Rydberg blockade on a king's graph with vacancies (24 atoms), at detuning Δ = −1

24 atoms sit on a square grid of spacing 1 (dots are empty):
  1  2  3  .  4  .
  5  6  .  7  8  9
 10 11 12 13 14  .
 15 16 17 18 19 20
 21  . 22  . 23 24
A radius of 1.6 blockades 59 pairs. No such pair may be doubly excited. In units of half the Rabi frequency, H = −Σ σˣᵢ − Δk on the allowed configurations, where k counts excited atoms and Δ = −1. Bound the lowest energy E₀.

Bounds, including those on Hψ/ψ, ⟨k⟩ and the cliques' levels, are rounded outwards (lower ones down, upper ones up). Widths come from the printed bounds.

Keeping the blockade only inside the cliques {1,2,5,6}, {3}, {4,8,9}, {7,14}, {10,11,15,16}, {12,13,17,18}, {19,20,23,24}, {21}, {22} enlarges the space, which can only lower the energy. Each clique is then a superatom whose drive grows as √size, with lowest level −(−1 + √(1 + 4×4))/2 > −1.562, −(−1 + √(1 + 4×3))/2 > −1.303, −(−1 + √(1 + 4×2))/2 = −1 and −(−1 + √(1 + 4×1))/2 > −0.619, so E₀ ≥ −4×1.562 − 1.303 − 1 − 3×0.619 = −10.408.

Off-diagonal elements are ≤ 0, so E₀ ≥ min Hψ/ψ for any ψ > 0 (Barta). The N(k) configurations with k excitations leave at most F(k) atoms free to be excited. Take ψ = 0.45ᵏ. Then Hψ/ψ (last column) is lowest for an excited set that leaves the most free:
k | N | such a set | its free atoms | F | −k/0.45 + k − 0.45F ≥
0 | 1 | {} | {1…24} | 24 | −10.8
1 | 24 | {21} | {1…14,17,18,19,20,22,23,24} | 21 | −10.68
2 | 217 | {1,3} | {4,8…24} | 18 | −10.55
3 | 948 | {1,3,4} | {10…24} | 15 | −10.42
4 | 2142 | {1,3,10,21} | {4,8,9,12,13,14,17,18,19,20,22,23,24} | 13 | −10.74
5 | 2498 | {1,3,4,10,21} | {12,13,14,17,18,19,20,22,23,24} | 10 | −10.62
6 | 1463 | {1,3,10,12,21,22} | {4,8,9,14,19,20,23,24} | 8 | −10.94
7 | 414 | {1,3,4,10,12,21,22} | {14,19,20,23,24} | 5 | −10.81
8 | 51 | {1,3,4,10,12,14,21,22} | {23,24} | 2 | −10.68
9 | 2 | {1,3,4,10,12,14,21,22,23} | {} | 0 | −11
So this ψ gives E₀ ≥ −11.00. From above, ψ = 0.4ᵏ weights the rows by N×0.16ᵏ, mostly k = 0 (6.3%), k = 1 (24.0%), k = 2 (34.8%), k = 3 (24.3%), k = 4 (8.8%) and k = 5 (1.6%). The unrounded weights give ⟨k⟩ ≥ 2.108, so E₀ ≤ −(−1 + 2/0.4)⟨k⟩ ≤ −8.43.

Now let ψ be any function of k. Barta gives E₀ ≥ −10.6 if every ratio r(k) = ψ(k+1)/ψ(k) has F(k)r(k) ≤ 10.6 + k − k/r(k−1). Rounding each down:
  r(0) = 10.6/24 → 0.4416
  r(1) = (10.6 + 1 − 1/0.4416)/21 → 0.4445
  r(2) = (10.6 + 2 − 2/0.4445)/18 → 0.45
  r(3) = (10.6 + 3 − 3/0.45)/15 → 0.4622
  r(4) = (10.6 + 4 − 4/0.4622)/13 → 0.4573
  r(5) = (10.6 + 5 − 5/0.4573)/10 → 0.4666
  r(6) = (10.6 + 6 − 6/0.4666)/8 → 0.4676
  r(7) = (10.6 + 7 − 7/0.4676)/5 → 0.5259
  r(8) = (10.6 + 8 − 8/0.5259)/2 → 1.6939
and finally 10.6 + 9 − 9/1.6939 ≈ 14 ≥ 0. This is a tridiagonal eigenproblem with squared off-diagonals (k+1)F(k) = 24, 42, 54, 60, 65, 60, 56, 40, 18. Rayleigh's upper bound replaces F(k) by its mean (k+1)N(k+1)/N(k), giving 24, 2²×217/24 ≈ 36.2, 3²×948/217 ≈ 39.3, 4²×2142/948 ≈ 36.2, 5²×2498/2142 ≈ 29.2, 6²×1463/2498 ≈ 21.1, 7²×414/1463 ≈ 13.9, 8²×51/414 ≈ 7.88, 9²×2/51 ≈ 3.18.

Barta's and Rayleigh's bounds, each optimized separately, with parameters counted after symmetry and widths relative to the 8.6172 that driving provably gains:
  ψ(k), from the two tridiagonal eigenvalues (9 parameters): [−10.5957, −8.4633], 25%
  a factor per excited atom (24 parameters, 0.1 s): [−9.8937, −8.6005], 15%
  × a function of k (32 parameters, 0.5 s): [−9.3542, −8.6038], 8.7%
  × a factor per free atom (53 parameters, 3 s): [−8.7092, −8.6167], 1.1%
  eigenvector (all 7760 configurations): [−8.6173, −8.6172]

Eigenvectors also give E₀ ≥ −8.1149 at Δ = −1.25 and −9.1718 at −0.75. By concavity in Δ, the ground state's ⟨k⟩ lies between 4(8.6172 − 8.1149) = 2.0092 and 4(9.1718 − 8.6172) = 2.2184.